Density-matrix conditions for a 10-site piece of the square lattice in the Hubbard model

The sites, with one orbital each, lie on a square grid:

     1   2
 3   4   5
 6   7   8   9
        10

The 12 nearest-neighbour bonds are 1–2, 3–4–5, 6–7–8–9, 1–4, 2–5, 3–6, 4–7, 5–8 and 8–10. The Hamiltonian is H = −t Σ hᵢⱼ + U Σ nᵢ↑nᵢ↓, where hᵢⱼ = Σσ (c†ᵢσ cⱼσ + h.c.) hops along a bond. Here t = 1 and U = 12, so energies are in units of t.

We bound E₀, the lowest energy of this finite lattice model with 10 electrons and any spin, by minimizing ⟨H⟩ under conditions that every two-electron density matrix obeys. The dual solutions are verified in interval arithmetic.

Bounds are rounded outwards (lower ones down, upper ones up). Gaps, gains and their percentages come from the printed numbers.

The one-electron levels are ±2.765, ±1.534, ±1.414 and 0 (four times), so 10 free electrons leave an open shell, with four in the four orbitals at 0. The best determinant found, with Sᶻ = 1, gives E₀ ≤ −1.961 and a Lanczos vector of spin 1 over 63,504 determinants gives E₀ ≤ −2.455, a correlation energy of 0.494.

Averaged over spin rotations and the four permutations of the sites that preserve H, the one- and two-electron density matrices have 1001 distinct entries, which fix ⟨H⟩ and are tied by ⟨Σnᵢ⟩ = 10 and ⟨c†c(Σnᵢ − 10)⟩ = 0. Condition D asks for ⟨A†A⟩ ≥ 0 for every combination A of products cc, which gives blocks of 55 singlet and 45 triplet pairs. Alone, it lets all 45 electron pairs take the ground state of two electrons with the one-body terms divided by 9. That energy is at least −0.5377 for a singlet and −0.4778 for a triplet, so E₀ ≥ 45×(−0.5377) = −24.1965. This puts 8.51 electrons in one orbital.

Q does the same for c†c†, and G for c†c less a constant, with 100 charge and 100 spin operators. T1 and T2 ask for ⟨A†A + AA†⟩ ≥ 0 with A made of ccc or of c†cc, in which three-electron terms cancel; T2 has 1000 spin-½ and 450 spin-3/2 operators. Symmetry splits the blocks further.

conditions | largest block | seconds | E₀ ≥ | gap/correlation energy
DQ | 28 | 0.7 | −5.570 | 631%
DG | 46 | 1.6 | −3.108 | 132%
DQG | 46 | 2.1 | −3.071 | 125%
DQG + T1 | 130 | 7.6 | −2.769 | 64%
DQG + T2 terms within a bond | 46 | 2.1 | −3.047 | 120%
DQG + T2 terms on any two sites | 126 | 3.4 | −2.613 | 32%
DQG + T1 + T2 | 396 | 100 | −2.540 | 17%

The optima found violate the missing conditions by these lowest eigenvalues, for A with a unit vector of coefficients over distinct products of spin orbitals.

optimum | Q (singlet, triplet) | G (charge, spin) | T1 (spin ½, 3/2) | T2 (spin ½, 3/2)
D | −3.6, −3.6 | −9.0, −34 | −3.8, −3.8 | −34, −34
DQ | imposed | −1.4, −1.2 | −0.29, −0.35 | −1.4, −1.3
DG | −0.051, −0.014 | imposed | −0.13, −0.079 | −0.20, −0.13
DQG | imposed | imposed | −0.13, −0.062 | −0.20, −0.13
DQG + T1 | imposed | imposed | imposed | −0.079, −0.072

A most violated T2 operator at the DQG optimum has 0.1%, 67.1% and 32.8% of its weight on one, two and three sites. Of the 0.531 that T1 and T2 gain together, T1 alone brings 57% and T2 within bonds 5%. Taking one block out of DQG lowers its unrounded bound by 0.328 for G's spin block, 0.118 for G's charge block, 0.036 for D's singlets and 0.036 for Q's singlets, and by under 0.001 for D's triplets or Q's triplets. Some of the uncertified optimal moments compare with the symmetry-averaged trial state's as follows.

moment | DQ | DQG | all five | trial state
⟨n₁↑n₁↓⟩ | 0.018 | 0.018 | 0.017 | 0.017
⟨n₂↑n₂↓⟩ | 0.019 | 0.019 | 0.018 | 0.018
⟨n₄↑n₄↓⟩ | 0.023 | 0.029 | 0.029 | 0.028
⟨n₅↑n₅↓⟩ | 0.020 | 0.024 | 0.024 | 0.022
⟨n₈↑n₈↓⟩ | 0.029 | 0.033 | 0.031 | 0.029
⟨h₁₂⟩ | 0.822 | 0.494 | 0.453 | 0.470
⟨h₁₄⟩ | 0.594 | 0.454 | 0.399 | 0.366
⟨h₂₅⟩ | 0.725 | 0.480 | 0.448 | 0.413
⟨h₄₅⟩ | 0.499 | 0.408 | 0.362 | 0.350
⟨h₅₈⟩ | 0.501 | 0.454 | 0.368 | 0.330
⟨S₁·S₂⟩ | −1.304 | −0.459 | −0.450 | −0.498
⟨S₁·S₄⟩ | −0.800 | −0.378 | −0.352 | −0.333
⟨S₂·S₅⟩ | −1.081 | −0.413 | −0.434 | −0.407
⟨S₄·S₅⟩ | −0.586 | −0.275 | −0.305 | −0.321
natural occupation 4 | 1.019 | 1.003 | 1.003 | 1.011
natural occupation 5 | 1.000 | 1.000 | 1.000 | 1.000
natural occupation 6 | 1.000 | 1.000 | 1.000 | 1.000
natural occupation 7 | 0.981 | 0.997 | 0.996 | 0.989

As the electron number N varies, the first three rungs give these lower bounds.

N | best determinant | trial spin | E₀ ≤ | DQ | DG | DQG | last gap/correlation energy
6 | −5.941 | 0 | −7.655 | −9.837 | −8.272 | −8.193 | 31%
7 | −5.713 | 1/2 | −6.918 | −9.959 | −8.194 | −7.995 | 89%
8 | −4.580 | 0 | −5.772 | −9.470 | −7.641 | −7.350 | 132%
9 | −3.281 | 1/2 | −4.283 | −8.442 | −6.377 | −6.088 | 180%
10 | −1.961 | 1 | −2.455 | −5.570 | −3.108 | −3.071 | 125%
11 | 8.719 | 1/2 | 7.717 | 3.558 | 3.476 | 5.912 | 180%
12 | 19.420 | 0 | 18.228 | 14.530 | 11.352 | 16.650 | 132%